Two-electron density-matrix bounds for NCCO with C2–N at 2 Å, (7e, 7o)

The model geometry is planar Cs, with these bond lengths in Å: C1–O 1.17; C1–C2 1.41; C2–N 1.17. Angles: O–C1–C2 138°, N–C2–C1 167°. Dihedral: O–C1–C2–N 180°. From there C2–N is set to 2 Å, the pieces moving rigidly. H is the Coulomb Hamiltonian of 7 electrons in the 7 natural orbitals of a ²A′ CASSCF/cc-pVDZ solution, with 10 inner orbitals (9 a′, 1 a″) kept full. This finite model is defined by its integrals in double precision, and its lower bounds say nothing about the continuum.

Orbitals (Cs labels; main atomic weights):
1 (a′): mixed; C2 2p 36%, C2 2s 22%, C1 2p 20%
2 (a′): σ(C2–N); N 2p 41%, C2 2p 41%
3 (a″): π(C2–N); N 2p 54%, C2 2p 42%
4 (a′): N 2p
5 (a″): π*(C2–N); N 2p 47%, C2 2p 46%
6 (a′): σ*(C2–N); N 2p 48%, C2 2p 31%
7 (a′): in-plane π*(C1–O, C1–C2); C2 2p 40%, C1 2p 33%

The determinant Φ with occupations |2221000⟩ and unpaired spins up lies at −204.5857 hartree. E is H's lowest doublet eigenvalue, in millihartree (mEh) from there, and −E will be called the correlation energy. How closely does each positivity condition bound E, and what does it forbid?

Energy bounds are rounded outwards (lower ones down, upper ones up). The gaps and percentages that follow come from the printed numbers, and are rounded down where marked ≥.

⟨H⟩ is linear in the one- and two-electron density matrices (the moments), so its minimum under conditions that every state obeys is a lower bound, here certified in interval arithmetic. The minimizing moments are called the optimum. With annihilators a, occupations n = a†a and their total N, ⟨B†B⟩ ≥ 0 for any linear combination B of monomials aa (D), a†a† (Q) or a†a (G). For aaa (T1) or a†aa (T2), the three-electron terms cancel in ⟨B†B + BB†⟩ ≥ 0. With S_z = S = 1/2, the sum rules are ⟨X(N↑ − 4)⟩ = ⟨X(N↓ − 3)⟩ = ⟨XS₊⟩ = 0 for X = 1 or a†a. They fix 6 ↑↑, 12 ↑↓ and 3 ↓↓ electron pairs, and 3, 12 and 6 hole pairs. The 923 distinct moments fill blocks of these sizes.
operators | A′ | A″
D, Q, ΔS_z = 0 | 29 | 20
D, Q, ΔS_z = ±1 | 11 | 10
G, ΔS_z = 0 | 58 | 40
G, ΔS_z = ±1 | 29 | 20
T1, ΔS_z = ±1/2 | 75 | 72
T1, ΔS_z = ±3/2 | 15 | 20
T2, ΔS_z = ±1/2 | 260 | 230
T2, ΔS_z = ±3/2 | 75 | 72

H couples Φ by V = 191 mEh to a function with occupations |2201200⟩ that lies Δ = 173 above it, so those two alone reach about Δ/2 − √(V² + Δ²/4) = −123. Full CI (404 ²A′ functions) gives a state Ψ with the leading weights |2221000⟩ 0.462, |2201200⟩ 0.145, |2211100⟩ 0.127, |2111110⟩ 0.049, |2021020⟩ 0.032, |2121010⟩ 0.023 and occupations 1.837, 1.723, 1.376, 1.001, 0.624, 0.267, 0.172. With such a weight, Φ may lie well above the Hartree–Fock determinant, which would make relative gaps look smaller. Ψ proves E ≤ −278.49 and is numerically exact, so a lower bound's gap to that is its own slack. Among cheaper upper bounds, CISD (89 functions) gives −216, CISDT (239 functions) gives −238 and CISDTQ (361 functions) gives −272.8, with excitations counted by orbital occupations.

In the ladder, Pauli caps each spin orbital at one electron. An eigenvalue is the least value of a condition's mean square over B with coefficients of norm 1, and the last column has those below −10⁻⁵ of the next two conditions, at each optimum.
conditions | E ≥ | gap | gap over −E | seconds | eigenvalues
D | −2792 | 2513.51 | 903% | 0.7 | Q −2.4, G −8.7
D+Pauli | −2680 | 2401.51 | 862% | 0.6 | Q −0.99, G −4.2
DQ | −1846 | 1567.51 | 563% | 0.6 | G −1.9, T1 −0.50
DG | −305.9 | 27.41 | 9.8% | 0.9 | Q −0.084, T1 −0.095
DQG | −298.8 | 20.31 | 7.3% | 0.9 | T1 −0.046, T2 −0.064
DQG+T1 | −286.16 | 7.67 | 2.8% | 1.9 | T2 −0.012
DQG+T2 | −280.71 | 2.22 | 0.80% | 11 | T1 −0.00060
DQG+T1+T2 | −280.64 | 2.15 | 0.77% | 12 | –

D alone lets orbital 1 [mixed] hold 3.00 electrons, and Pauli closes 4.5% of the D gap.

The D+Pauli optimum violates Q, for example on orbital 1 [mixed]. For B = a†₁↑a†₁↓, B†B = (1−n₁↑)(1−n₁↓) = 1 − n₁↑ − n₁↓ + n₁↑n₁↓ has the mean 0.051 in Ψ, but −0.720 in that optimum. In all, Q closes 35% of the D+Pauli gap. Imposing this inequality alone gives E ≥ −2638, or 5.0% of the gain from Q.

The DQ optimum violates G, for example on orbitals 2 [σ(C2–N)], 3 [π(C2–N)], 5 [π*(C2–N)] and 6 [σ*(C2–N)]. Take B₁ = a†₆↓a₅↓ and B₂ = a†₂↑a₃↑.
rounded mean of | Ψ | DQ
B₁†B₁ = n₅↓(1−n₆↓) = n₅↓ − n₅↓n₆↓ | 0.227 | 0.127
B₂†B₂ = (1−n₂↑)n₃↑ = n₃↑ − n₂↑n₃↑ | 0.096 | 0.115
B₁†B₂ = a†₅↓a₆↓a†₂↑a₃↑ = a†₂↑a†₅↓a₆↓a₃↑ | 0.087 | 0.355
In the last column the cross term's size exceeds the Cauchy–Schwarz limit √(0.127×0.115) = 0.121. For B = B₁ − B₂, ⟨B†B⟩ = 0.127 + 0.115 − 2×0.355 = −0.468, against 0.149 in Ψ. In all, G closes 99% of the DQ gap. Imposing this 2×2 block alone gains next to nothing. All of G on these 4 orbitals gives E ≥ −1792, or 3.5% of the gain from G.

The DG optimum violates Q, for example on orbitals 3 [π(C2–N)] and 5 [π*(C2–N)]. Take B₁ = a†₅↑a†₅↓ and B₂ = a†₃↑a†₃↓.
rounded mean of | Ψ | DG
B₁†B₁ = (1−n₅↑)(1−n₅↓) = 1 − n₅↑ − n₅↓ + n₅↑n₅↓ | 0.576 | 0.582
B₂†B₂ = (1−n₃↑)(1−n₃↓) = 1 − n₃↑ − n₃↓ + n₃↑n₃↓ | 0.200 | 0.153
B₁†B₂ = a₅↓a₅↑a†₃↑a†₃↓ = a†₃↑a†₃↓a₅↓a₅↑ | −0.336 | −0.324
In the last column the cross term's size exceeds the Cauchy–Schwarz limit √(0.582×0.153) = 0.298. For B = B₁ + 2B₂, ⟨B†B⟩ = 0.582 + 4×0.153 − 4×0.324 = −0.102, against 0.032 in Ψ. In all, Q closes 26% of the DG gap. Imposing this 2×2 block alone gives E ≥ −305.6, or 4.2% of the gain from Q. All of Q on these 2 orbitals gives E ≥ −305.5, or 5.6% of that gain.

The DQG optimum violates T1, for example on orbitals 2 [σ(C2–N)], 4 [N 2p] and 6 [σ*(C2–N)]. Take B₁ = a₆↓a₆↑a₄↑ and B₂ = a₆↑a₄↓a₂↑ (braces are anticommutators).
rounded mean of | Ψ | DQG
{B₁†, B₁} = n₄↑n₆↑n₆↓ + (1−n₄↑)(1−n₆↑)(1−n₆↓) = 1 − n₄↑ − n₆↑ − n₆↓ + n₄↑n₆↑ + n₄↑n₆↓ + n₆↑n₆↓ | 0.169 | 0.170
{B₂†, B₂} = n₂↑n₄↓n₆↑ + (1−n₂↑)(1−n₄↓)(1−n₆↑) | 0.054 | 0.021
{B₁†, B₂} = −[n₆↑ + (1−n₆↑)]a†₄↑a†₆↓a₄↓a₂↑ = −a†₄↑a†₆↓a₄↓a₂↑ | −0.083 | −0.074
In the last column the cross term's size exceeds the Cauchy–Schwarz limit √(0.170×0.021) = 0.060. For B = B₁ + 2B₂, ⟨B†B + BB†⟩ = 0.170 + 4×0.021 − 4×0.074 = −0.042, against 0.053 in Ψ. In all, T1 closes 62% of the DQG gap. Imposing this 2×2 block alone gains next to nothing. All of T1 on these 3 orbitals gives E ≥ −298.20, or 4.7% of the gain from T1.

The DQG optimum violates T2, for example on orbitals 1 [mixed], 2 [σ(C2–N)], 6 [σ*(C2–N)] and 7 [in-plane π*(C1–O, C1–C2)]. Take B₁ = a†₆↑a₇↑a₂↑ and B₂ = a†₆↑a₇↑a₁↑.
rounded mean of | Ψ | DQG
{B₁†, B₁} = n₂↑(1−n₆↑)n₇↑ + (1−n₂↑)n₆↑(1−n₇↑) = n₆↑ − n₂↑n₆↑ + n₂↑n₇↑ − n₆↑n₇↑ | 0.151 | 0.126
{B₂†, B₂} = n₁↑(1−n₆↑)n₇↑ + (1−n₁↑)n₆↑(1−n₇↑) | 0.032 | 0.000
{B₁†, B₂} = [(1−n₆↑)n₇↑ − n₆↑(1−n₇↑)]a†₂↑a₁↑ = −(n₆↑ − n₇↑)a†₂↑a₁↑ | 0.038 | 0.038
In the last column B₂ has a mean square of about zero, which by Cauchy–Schwarz leaves no room for such a cross term. For B = B₁ − 3B₂, ⟨B†B + BB†⟩ = 0.126 + 9×0.000 − 6×0.038 = −0.102, against 0.211 in Ψ. In all, T2 closes 89% of the DQG gap. Imposing this 2×2 block alone gains next to nothing. All of T2 on these 4 orbitals gives E ≥ −296.01, or 15% of the gain from T2.

T2 closes 72% of the DQG+T1 gap. Its eigenvalue −0.012 at that optimum belongs to B = 0.26 n₁↓a₂↓ − 0.23 n₇↑a₁↓ − 0.20 n₃↑a₂↓ + 0.20 n₃↓a₂↓ + 0.20 n₆↑a₂↓ + …

The optima's moments, here and above, are uncertified. In this selection, n with no arrow counts both spins, and S is an orbital's spin.
rounded mean of | Ψ | DQG+T1+T2 | DQG+T1 | DQG | DQ
n₁ | 1.837 | 1.833 | 1.828 | 1.815 | 1.215
n₂ | 1.723 | 1.719 | 1.719 | 1.727 | 1.059
n₃ | 1.376 | 1.391 | 1.408 | 1.400 | 1.046
n₄ | 1.001 | 1.003 | 1.011 | 1.006 | 1.000
n₅ | 0.624 | 0.609 | 0.593 | 0.596 | 0.954
n₆ | 0.267 | 0.269 | 0.264 | 0.270 | 0.936
n₇ | 0.172 | 0.176 | 0.177 | 0.187 | 0.790
a†₅↑a†₅↓a₃↓a₃↑ | −0.336 | −0.332 | −0.326 | −0.312 | −0.108
a†₆↑a†₆↓a₂↓a₂↑ | −0.237 | −0.237 | −0.244 | −0.255 | −0.073
a†₇↑a†₇↓a₁↓a₁↑ | −0.208 | −0.207 | −0.213 | −0.238 | −0.126
S₄·S₅ | −0.076 | −0.074 | −0.064 | −0.095 | −0.250
S₃·S₄ | −0.067 | −0.064 | −0.065 | −0.095 | −0.249

So −280.64 ≤ E ≤ −278.49. CISD provably holds at least 216/298.8 ≥ 72.2% of the correlation energy by DQG, and 216/280.64 ≥ 76.9% by DQG+T1+T2.